Three lower bounds compared for a cosh-type well in two-dimensional hyperbolic space

(a) A particle in two-dimensional hyperbolic space of curvature −1 has H = −∇² + V with V = (1/2) cosh²r (ħ²/2m = 1), where r is the distance from a fixed point. E₀ is its lowest energy. Bound E₀ by a solvable potential, by a factorization and by Temple's inequality.
(b) As in (a), with V = 4 cosh²r.

Bounds are rounded outwards (lower ones down, upper ones up), and energy variances are rounded up. Gaps, percentages and ratios of misses come from the rounded numbers as printed.

(a) The ground state has no node, so work among radial states. Here ∇²ψ = ψ″ + ψ′ coth r, with weight sinh r. Put y = sech²r ∈ (0, 1], so that y′ = −2y tanh r, tanh²r = 1 − y and V = 1/(2y).

The Pöschl–Teller potential V₀ = −2y has levels eₙ = 1/4 − (1/2 − 2n)² for n < 1/4, and a continuum from 1/4. Since
  y(V − V₀ − 2) = 1/2 − 2y + 2y² = 2(y − 1/2)² ≥ 0
min–max gives E₀ ≥ 2.

For real W(r), integrating ‖ψ′ + Wψ‖² by parts gives H = A†A + U, with A = d/dr + W and U = V + div W − W², where div W = W′ + W coth r. As A†A ≥ 0, E₀ ≥ inf U, and a number lies under U if the difference can be written with no negative term. With W = (a + by + ky²) tanh r, U = 1/(2y) + a − a² + (a² − 2ab + a − b)y + (2ab − 2ak − b² + 3b − 3k)y² + (2ak + b² − 2bk + 5k)y³ + (2bk − k²)y⁴ + k²y⁵, and inf U is largest near a = 2.28, b = −2.47 and k = 1.35. For W = (7/3 − 8y/3 + 3y²/2) tanh r,
  div W = 7/3 + 5y − 25y²/2 + 15y³/2 and W² = 49/9 − 161y/9 + 239y²/9 − 199y³/9 + 41y⁴/4 − 9y⁵/4
  U = 1/(2y) − 28/9 + 206y/9 − 703y²/18 + 533y³/18 − 41y⁴/4 + 9y⁵/4
  y(U − 5/2) = 1/2 − 101y/18 + 206y²/9 − 703y³/18 + 533y⁴/18 − 41y⁵/4 + 9y⁶/4 = (y − 4/5)²[(y − 1/5)²[(9/4)(y − 23/18)² + 3787/400] + 2(y − 379/1200)² + 307/16000] + (1/8)(y − 2/5)² + (34/9375 − y/3125) ≥ 0
so E₀ ≥ 5/2 = 2.5.

Let E₁ be the next level in this sector. The Pöschl–Teller potential V₀ = −12y has levels eₙ = 1/4 − (5/2 − 2n)² for n < 5/4, and a continuum from 1/4. Since
  y(V − V₀ − 24/5) = 1/2 − 24y/5 + 12y² = 12(y − 1/5)² + 1/50 ≥ 0
min–max gives E₁ ≥ 24/5. If E₁ ≥ ρ, then (H − E₀)(H − ρ) ≥ 0, so a state of mean energy η < ρ and variance σ² gives Temple's bounds η − σ²/(ρ − η) ≤ E₀ ≤ η.

For ψ = (1 − y/2)φ with φ = sech³r, (H − 3)ψ = (1/(2y) − 37/4 + 47y/2 − 15y²)φ. Averaging over the normalized φ², ⟨yⁿ⁺¹⟩/⟨yⁿ⟩ = (2n + 5)/(2n + 7), so ⟨1/y²⟩ = 5, ⟨1/y⟩ = 5/3, ⟨y⟩ = 5/7, ⟨y²⟩ = 5/9, ⟨y³⟩ = 5/11 and ⟨y⁴⟩ = 5/13. Then
  ‖ψ‖² = ⟨1 − y + y²/4⟩ = 1 − 5/7 + 5/36 = 107/252
  (ψ, (H − 3)ψ) = ⟨1/(2y) − 19/2 + 225y/8 − 107y²/4 + 15y³/2⟩ = 5/6 − 19/2 + 1125/56 − 535/36 + 75/22 = −163/5544
  ‖(H − 3)ψ‖² = ⟨1/(4y²) − 37/(4y) + 1745/16 − 1799y/4 + 3319y²/4 − 705y³ + 225y⁴⟩ = 5/4 − 185/12 + 1745/16 − 1285/4 + 16595/36 − 3525/11 + 1125/13 = 14455/20592
so η = 3 + (−163/5544)/(107/252) = 6899/2354 and σ² = (14455/20592)/(107/252) − (163/2354)² < 1.65. Thus E₀ ≥ 6899/2354 − 1.65/(24/5 − 6899/2354) > 2.04.

So 2.50 ≤ E₀ ≤ 2.94, a gap of 20% of the zero-point energy (2.25). Numerically (uncertified) E₀ ≈ 2.745. On the same scale the lower bounds 2.00, 2.50 and 2.04 miss it by 33%, 11% and 31%, and the upper by 8.7%. Here the factorization comes 0.705/0.245 ≈ 2.9 times closer than Temple's inequality.

(b) Put y = sech²r ∈ (0, 1], so that y′ = −2y tanh r, tanh²r = 1 − y and V = 4/y.

The Pöschl–Teller potential V₀ = −35y/4 has levels eₙ = 1/4 − (2 − 2n)² for n < 1, and a continuum from 1/4. Since
  y(V − V₀ − 59/5) = 4 − 59y/5 + 35y²/4 = (35/4)(y − 118/175)² + 19/875 ≥ 0
min–max gives E₀ ≥ −15/4 + 59/5 = 161/20.

With W = (a + by + ky²) tanh r, U = 4/y + a − a² + (a² − 2ab + a − b)y + (2ab − 2ak − b² + 3b − 3k)y² + (2ak + b² − 2bk + 5k)y³ + (2bk − k²)y⁴ + k²y⁵, and inf U is largest near a = 5.01, b = −4.45 and k = 1.90. For W = (5 − 9y/2 + 2y²) tanh r,
  div W = 5 + 19y/2 − 39y²/2 + 10y³ and W² = 25 − 70y + 341y²/4 − 233y³/4 + 22y⁴ − 4y⁵
  U = 4/y − 20 + 159y/2 − 419y²/4 + 273y³/4 − 22y⁴ + 4y⁵
  y(U − 6403/729) = 4 − 20983y/729 + 159y²/2 − 419y³/4 + 273y⁴/4 − 22y⁵ + 4y⁶ = (y − 5/6)²[(y − 1/2)²[4(y − 17/12)² + 32/9] + 16(y − 5/12)² + 2/81 + 19y/108] + (1/8)(y − 7/12)² + 29/93312 + 49y/5832 ≥ 0
so E₀ ≥ 6403/729 > 8.783.

The Pöschl–Teller potential V₀ = −30y has levels eₙ = 1/4 − (9/2 − 2n)² for n < 9/4, and a continuum from 1/4. Since
  y(V − V₀ − 175/8) = 4 − 175y/8 + 30y² = 30(y − 35/96)² + 19/1536 ≥ 0
min–max gives E₁ ≥ −6 + 175/8 = 127/8.

For ψ = (1 − y/2)φ with φ = (sech r)^(9/2), (H − 9)ψ = (4/y − 107/4 + 377y/8 − 195y²/8)φ. Averaging over the normalized φ², ⟨yⁿ⁺¹⟩/⟨yⁿ⟩ = (n + 4)/(n + 5), so ⟨1/y²⟩ = 2, ⟨1/y⟩ = 4/3, ⟨y⟩ = 4/5, ⟨y²⟩ = 2/3, ⟨y³⟩ = 4/7 and ⟨y⁴⟩ = 1/2. Then
  ‖ψ‖² = ⟨1 − y + y²/4⟩ = 1 − 4/5 + 1/6 = 11/30
  (ψ, (H − 9)ψ) = ⟨4/y − 115/4 + 121y/2 − 767y²/16 + 195y³/16⟩ = 16/3 − 115/4 + 242/5 − 767/24 + 195/28 = −3/280
  ‖(H − 9)ψ‖² = ⟨16/y² − 214/y + 17481/16 − 43459y/16 + 225589y²/64 − 73515y³/32 + 38025y⁴/64⟩ = 32 − 856/3 + 17481/16 − 43459/20 + 225589/96 − 73515/56 + 38025/128 = 6277/13440
so η = 9 + (−3/280)/(11/30) = 2763/308 and σ² = (6277/13440)/(11/30) − (9/308)² < 1.28. Thus E₀ ≥ 2763/308 − 1.28/(127/8 − 2763/308) > 8.785.

So 8.785 ≤ E₀ ≤ 8.971, a gap of 3.8% of the zero-point energy (4.91). Numerically (uncertified) E₀ ≈ 8.9129. On the same scale the lower bounds 8.050, 8.783 and 8.785 miss it by 18%, 2.6% and 2.6%, and the upper by 1.2%.